A one-dimensional complex A₂BC with contact forces

The real line holds two bosons A of mass 2 and charge −1, one particle B of mass 1 and charge −1 and one particle C of mass 3 and charge 2. H = Σpᵢ²/2mᵢ + Σgᵢⱼδ(xᵢ − xⱼ) over six pairs (ħ = 1), with the charges' products g(AA) = 1, g(AB) = 1, g(AC) = −2 and g(BC) = −2. Is A₂BC stable, and where is the bottom E of its spectrum?

Decimal bounds are rounded outwards (lower ones down, upper ones up). Percentages come from the printed bounds.

A pair of reduced mass μ has the cusp exp(−κ|x|), with κ = −μg: κ(AA) = −1 × 1 = −1, κ(AB) = −1 × 2/3 = −2/3, κ(AC) = 2 × 6/5 = 12/5 and κ(BC) = 2 × 3/4 = 3/2. So AC is bound at −½ × 12/5 × 2 = −12/5 and BC is bound at −½ × 3/2 × 2 = −3/2.

Hall–Post: the internal kinetic energy is the sum of the pairs' relative ones with weights (mᵢ + mⱼ)/8, and each weight divides that pair's energy. Dropping the AA and AB repulsion leaves E ≥ −2 × (12/5)/(5/8) − (3/2)/(1/2) = −267/25 = −10.6800.

Barta: E is at least the least Hψ/ψ of any positive ψ. The product ψ of the six cusps cancels every δ, and decays in each gap at the rate a = Σκ of the pairs spanning it. With vᵢ = −∂ᵢ ln ψ/mᵢ, the six orderings up to reflection have
ordering | a | v | Hψ/ψ = −Σ½mv² | probability
AABC | 11/15, 52/15, 63/10 | −11/30, −41/30, −17/6, 21/10 | −121/900 − 1681/900 − 289/72 − 1323/200 = −2842/225 | 0.0084
AACB | 11/15, 52/15, 1/6 | −11/30, −41/30, 11/10, 1/6 | −121/900 − 1681/900 − 363/200 − 1/72 = −862/225 | 0.3171
ABAC | 11/15, 67/30, 63/10 | −11/30, −3/2, −61/30, 21/10 | −121/900 − 9/8 − 3721/900 − 1323/200 = −2702/225 | 0.0130
ABCA | 11/15, 67/30, 11/15 | −11/30, −3/2, 1/2, 11/30 | −121/900 − 9/8 − 3/8 − 121/900 = −398/225 | 0.1119
ACAB | 11/15, 67/30, 1/6 | −11/30, −1/2, 31/30, 1/6 | −121/900 − 3/8 − 961/900 − 1/72 = −358/225 | 0.4923
BAAC | 1/6, 67/30, 63/10 | −1/6, −31/30, −61/30, 21/10 | −1/72 − 961/900 − 3721/900 − 1323/200 = −2662/225 | 0.0573
The least value, in AABC, proves E ≥ −2842/225 ≥ −12.6312. The probabilities go as 1/Πa, and averaging with their unrounded values gives E ≤ −3.1364.

The v need not be a gradient. Squaring ∂ᵢ + mᵢvᵢ proves E ≥ −max Σ½mv² whenever the separation speeds of two neighbours, before and after their exchange, add up to at least −2g: −2 for AA, −2 for AB, 4 for AC and 4 for BC. The optimum rounds to this, with v reversed and negated in mirror images.
ordering | v | Σ½mv²
AABC | 0, −0.52, −2.27, 1.1 | 4.66185
AACB | −0.5, −1.5, 0.84, 1.47 | 4.63885
ABAC | 0, −1.08, −1.33, 1.24 | 4.6585
ABCA | −0.71, −1.91, 0.09, 1.52 | 4.6507
ACAB | −1.5, −0.2, 1.46, 0.66 | 4.6594
BAAC | 0, −0.44, −1.44, 1.26 | 4.6486
In ACAB, for instance, AC has 1.3 + 2.7 = 4 with CAAB, CA has 1.66 + 2.34 = 4 with AACB and AB has −0.8 − 1.2 = −2 with ACBA. Hence E ≥ −4.66185.

For an upper bound, let the rate in a gap depend freely on the two groups that it separates: a = 1.7 for A–ABC, 0.61 for B–A₂C, 5.2 for C–A₂B, 3.9 for A₂–BC and 2.8 for AB–AC.
ordering | probability, rounded to sum to 1 | v | Σ½mv² | contacts Σga
AABC | 0.0323 | −0.85, −1.1, −1.3, 26/15 | 7.284 | 1.7 + 3.9 − 10.4 = −4.8
AACB | 0.2756 | −0.85, −1.1, 329/300, 0.61 | 3.923 | 1.7 − 7.8 − 1.22 = −7.32
ABAC | 0.0450 | −0.85, −1.1, −1.2, 26/15 | 7.274 | 1.7 + 2.8 − 10.4 = −5.9
ABCA | 0.1377 | −0.85, −1.1, 11/30, 0.85 | 2.252 | 1.7 − 5.6 − 3.4 = −7.3
ACAB | 0.3839 | −0.85, −11/30, 1.095, 0.61 | 2.309 | −3.4 − 5.6 + 0.61 = −8.39
BAAC | 0.1255 | −0.61, −1.095, −1.2, 26/15 | 7.332 | 0.61 + 2.8 − 10.4 = −6.99
The unrounded entries give E ≤ −3.7805, and sums of 3, 8 and 24 such functions, with identical particles told apart and then symmetrized, give −3.8723, −3.9726 and −4.0126 (1.4 s).

Against E ≤ −4.0126, relative gaps are 166% for Hall–Post, 215% for Barta and 16% for the unrounded v, whose bound is −4.6517 (20 ms). Dropping the AA repulsion lowers that to −5.399. Dropping the AB repulsion lowers that to −5.740.

The same bound on the fragments gives thresholds of at least −4.1412 for B + A₂C, at least −3.2991 for A + ABC, −12/5 for AB + AC, −3/2 for A₂ + BC and 0 for C + A₂B. The upper bound is not below the value for B + A₂C, so stability is left open.